Weighted clusters for a compass–Heisenberg-type model on the hyperkagome lattice, K = (1, 1, 1), J = 0.1

Spins 1/2 with Pauli matrices σ = (X, Y, Z) sit on the infinite hyperkagome lattice (corner-sharing triangles in three dimensions). Its 3D cell has six sites (A1 to A3, B1 to B3), and B1(0,0,1) is B1 shifted by (0,0,1) cells. Each cell's twelve bonds form three symmetry classes:
class 1, K₁ = 1: x-bonds A1–B1, A1–B2, A2–B1(0,0,1), A2–B3(−1,0,0), A3–B2(0,−1,0), A3–B3 (making chains)
class 2, K₂ = 1: y-bonds A1–A2, A1–A3, A2–A3 (making triangles)
class 3, K₃ = 1: z-bonds B1–B2, B1–B3(−1,0,−1), B2–B3(0,1,0) (making chains)
H = Σ K σᵞᵢσᵞⱼ + J Σ σᵢ·σⱼ counts each bond once, with J = 0.1. Here γ is the bond's own axis. Bound the ground-state energy per site, e.

Bounds are rounded outwards (lower ones down, upper ones up). Gaps and percentages come from the printed numbers.

Let k₁, k₂, k₃ be the means of ⟨σᵞσᵞ⟩ over each class and c₁, c₂, c₃ those of ⟨σ·σ⟩ over each class. Then e = k₁ + 0.5 k₂ + 0.5 k₃ + 0.1 c₁ + 0.05 c₂ + 0.05 c₃. One bond is diagonal in Bell states, with levels −1.3, −0.9, 1.1, 1.1. Term by term, e ≥ −2 × 1.3 = −2.6000.

Any state bounds e from above. These repeat a unit along the given cell vectors, perhaps with commuting or disjoint gates on top, so that interval arithmetic can evaluate them on the infinite lattice.
optimized unit | repeated by | e ≤
24 unentangled spins | (1,2,2) (1,2,0) (1,0,0) | −1.0708
twelve spins with 24 commuting gates exp(−iθSᶻSᶻ), one a bond, in local axes | (1,1,1) (1,0,0) (0,1,−1) | −1.1866
one 13-site and one 11-site cluster | (1,2,1) (1,0,1) (1,0,−1) | −1.1562
one 13-site and one 11-site cluster joined by five 4-site gates | (1,1,1) (1,−1,−1) (0,1,−1) | −1.1945

For Anderson's cluster bound, spread one cell's total couplings, 6 for k₁, 3 for k₂, 3 for k₃, 0.6 for c₁, 0.3 for c₂ and 0.3 for c₃, over the matching terms in a cluster, to make an operator W. Averaged over its symmetry copies, ⟨W⟩ = 6e in the ground state, so e ≥ λ/6 for its lowest eigenvalue λ. The weights can be tuned, and other terms added with weights that cancel over equivalent places, since neither changes that average. These are five of 38 clusters tried with tuned weights, each the best trade-off of bound and simplicity in its size range, except IV, picked as a weaker contrast:
I, a class-1 bond with four of its five neighbours: A1, B1, B2, A3, A2, B3(−1,0,−1)
II, a class-1 bond with its five neighbours and one further site: A1, B1, B2, A3, A2, B3(−1,0,−1), A2(0,0,−1), B3(0,1,0)
III, A1 with its four neighbours and six further sites: A1, A2, A3, B1, B2, B3, B3(−1,0,0), B1(0,0,1), B2(0,−1,0), B3(0,1,0), B3(−1,0,−1)
IV, a class-3 bond with its five neighbours and four further sites: B1, B2, A1, A2(0,0,−1), A3(0,1,0), B3(0,1,0), B3(−1,0,−1), A2(0,1,0), A3(0,0,−1), A2(1,1,0), A3(−1,0,−1)
V, A1 with its four neighbours and eight further sites: A1, A2, A3, B1, B2, B3, B3(−1,0,0), B1(0,0,1), B2(0,−1,0), B3(0,1,0), B3(−1,0,−1), A2(0,0,−1), A3(0,1,0)

The table has certified lower bounds on e, with the number of free weights in brackets. The gap is from a row's best bound to the best trial state's energy, relative to that energy's magnitude, 1.1945.
cluster | sites | bonds by class | equal weights | tuned weights | added pair terms | added four-site terms | gap | seconds
I | 6 | 2+3+2 | −1.4756 | −1.2663 (8) | −1.2543 (22) | −1.2534 (70) | 4.9% | 0.3
II | 8 | 4+3+3 | −1.4212 | −1.2443 (14) | −1.2318 (49) | not run | 3.1% | 1
III | 11 | 6+3+5 | −1.3363 | −1.2281 (10) | −1.2245 (44) | not run | 2.5% | 5
IV | 11 | 8+2+3 | −1.5122 | −1.4325 (8) | −1.4125 (31) | not run | 18% | 4
V | 13 | 10+3+5 | −1.2713 | −1.2210 (14) | −1.2147 (55) | not run | 1.7% | 45
On V, tuned weights close 65% of the gap from −1.2713 and added pair terms 8.2%. The 8 sites of II beat the 11 of IV by 0.1807.

Number the sites of III from 1 to 11. Each row's terms share its weight evenly.
for | terms | equal weight | mean in a ground state of that W | tuned weight
k₁ | 1–4, 1–5 | 2 | −0.580 | 3.46
k₁ | 2–7, 3–6 | 2 | −0.896 | 1.27
k₁ | 2–8, 3–9 | 2 | −0.896 | 1.27
k₂ | 1–2, 1–3 | 2 | −0.307 | 2.26
k₂ | 2–3 | 1 | −0.045 | 0.74
k₃ | 4–5 | 0.6 | −0.594 | 1.35
k₃ | 4–11, 5–10 | 1.2 | −0.781 | 0.84
k₃ | 6–9, 7–8 | 1.2 | −0.345 | 0.81
c₁ | 1–4, 1–5 | 0.2 | −0.752 | 0.32
c₁ | 2–7, 3–6 | 0.2 | −1.160 | 0.14
c₁ | 2–8, 3–9 | 0.2 | −1.160 | 0.14
c₂ | 1–2, 1–3 | 0.2 | −1.071 | 0.2
c₂ | 2–3 | 0.1 | 0.118 | 0.1
c₃ | 4–5 | 0.06 | −0.055 | 0.2
c₃ | 4–11, 5–10 | 0.12 | −1.720 | −0.31
c₃ | 6–9, 7–8 | 0.12 | 1.000 | 0.41
Equal weights let k₁ be −0.896 on 2–7 but −0.580 on the equivalent 1–4. Tuning gives these two terms the weights 0.64 and 1.7, and both means become −0.829 in a mixture of the tuned W's lowest states. With these rounded weights, interval Cholesky factorization proves W ≥ −7.3719, so e ≥ −1.2287. The table's −1.2281 comes from a separate certificate, with the weights tuned to seven decimals.

That optimum still tells apart operators that the lattice makes equivalent. Added terms equalize the set below, the best of up to four tried, using two of the 34 further free weights.
added terms | mean beforehand | weight
X₁X₆, X₁X₇ | 0.290 | 0.039
X₂X₅, X₃X₄ | 0.276 | 0.008
X₂X₉, X₃X₈ | 0.202 | −0.047
The 16 earlier weights are now 3.462, 1.291, 1.247, 2.189, 0.811, 1.36, 0.833, 0.807, 0.328, 0.134, 0.138, 0.237, 0.063, 0.199, −0.32, 0.421. With this rounding, W ≥ −7.3658, so e ≥ −1.2277, a gain of 0.001. The table's −1.2245 comes from a separate certificate, with all 44 free weights tuned to seven decimals.

The best lower bound is the table's entry for V with added pair terms, whose certificate isn't printed. So −1.2147 ≤ e ≤ −1.1945, which is 0.1237 to 0.1439 below the unentangled state's −1.0708. Diagonalizing 12 sites with periods (1,1,1) (1,0,0) (0,1,−1) gives an uncertified −1.1791, which the upper bound rules out for the infinite lattice.
uncertified mean | optimum of cluster V | best trial state | difference × coefficient in e
k₁ | −0.8350 | −0.8894 | −0.0544
k₂ | −0.2071 | −0.1838 | 0.0117
k₃ | −0.3637 | −0.2506 | 0.0566
c₁ | −0.9849 | −1.0301 | −0.0045
c₂ | −0.6496 | −0.6007 | 0.0024
c₃ | 0.7351 | 0.9026 | 0.0084
The last column adds up to 0.0202, which is cluster V's gap.

Retuning cluster III, without added terms, at other values of J gives these bounds, beside some of its uncertified means:
J | e ≥ | c₁ | c₂ | c₃
−0.5 | −1.3867 | 0.05 | 0.67 | 0.89
−0.3 | −1.2459 | −0.24 | 0.80 | 0.87
−0.1 | −1.1509 | −0.57 | 0.90 | 0.85
0.3 | −1.4598 | −1.27 | −0.67 | 0.68
0.5 | −1.7522 | −0.76 | −0.92 | −1.08
0.9 | −2.4872 | −0.72 | −0.95 | −1.37
Used as a trial state at another J, the original ground state has energy e + (c₁ + 0.5 c₂ + 0.5 c₃)(J − 0.1), which can't be below that row's bound. Since e ≤ −1.1945, J = 0.3 gives c₁ + 0.5 c₂ + 0.5 c₃ ≥ (−1.4598 + 1.1945)/0.2 ≥ −1.327 and J = −0.1 gives c₁ + 0.5 c₂ + 0.5 c₃ ≤ (−1.1509 + 1.1945)/(−0.2) ≤ −0.218.